Bound states of a waveguide link with two leads

← A · ↑
· B C D
· E F ·

A to F are unit squares. Each arrow continues its row or column to infinity. With hard walls, bound the eigenvalues λₙ of −∇² below the continuum.

Bounds are rounded outwards (lower ones down, upper ones up). Gaps and binding energies come from the printed numbers.

The leads are 1 wide, so the continuum's edge is π² = 9.869604. Cutting off the leads and separating these pieces, with Neumann conditions on all sides that aren't entirely wall, can only lower any level that lies below the edge:

piece | size | hard on | levels/π²
A | 1×1 | right, top | (1/2)² + (1/2)² = 1/2; too high: (1/2)² + (3/2)² = 5/2
BCD | 3×1 | left, right | (1/3)² + 0 = 1/9; (2/3)² + 0 = 4/9; too high: 1 + 0 = 1
EF | 2×1 | left, right, bottom | (1/2)² + (1/2)² = 1/2; too high: 1 + (1/2)² = 5/4

With four values below 1, at most four levels lie there. Hard walls around BCEF (2×2, with 1/2) prove at least one.

Cut each lead off. A hard wall at the cut raises the levels. A Robin wall with the coefficient κ = √(t − ε), where t is that lead's threshold, can only lower any level that lies below the energy ε. With ε at the edge, finite elements (Lehmann–Goerisch from below, Ritz from above) bracket the count:

lead kept, in widths | Robin levels ≥ | hard levels ≤ | count | time
0 | 4.400, 7.904, 8.420, 12.08 | 4.492, 10.10 | 1 to 3 | 0.4 s
1/2 | 4.451, 8.571, 8.976, 11.57 | 4.459, 9.188, 9.720, 12.79 | 3 | 0.6 s
3/2 | 4.454, 8.778, 9.176, 10.67 | 4.455, 8.853, 9.306, 11.73 | 3 | 0.3 s

Putting ε at each level gives the lower bounds below, and trial tails that decay at the rate κ give the upper ones. Binding is the edge minus the upper bound.

n | κ | lower | upper | binding/edge | gap/binding
1 | 2.326 | 4.45484 | 4.45487 | 54.9% | 0.00055%
2 | 1.027 | 8.81375 | 8.81391 | 10.7% | 0.015%
3 | 0.7976 | 9.23292 | 9.23310 | 6.45% | 0.028%

So exactly three levels lie below the edge. The maps give the trial probabilities in percent (uncertified), with the sign of ψ, or ± where both signs matter.

n = 1, with under 1% in the leads:
 1  ·  ·
28 29  1
20 21  ·

n = 2, with 19% in the leads:
+23   ·   ·
+18 −14 −21
 +1  −4   ·

n = 3, with 27% in the leads:
+20   ·   ·
 ±7  +8 +21
−11  −6   ·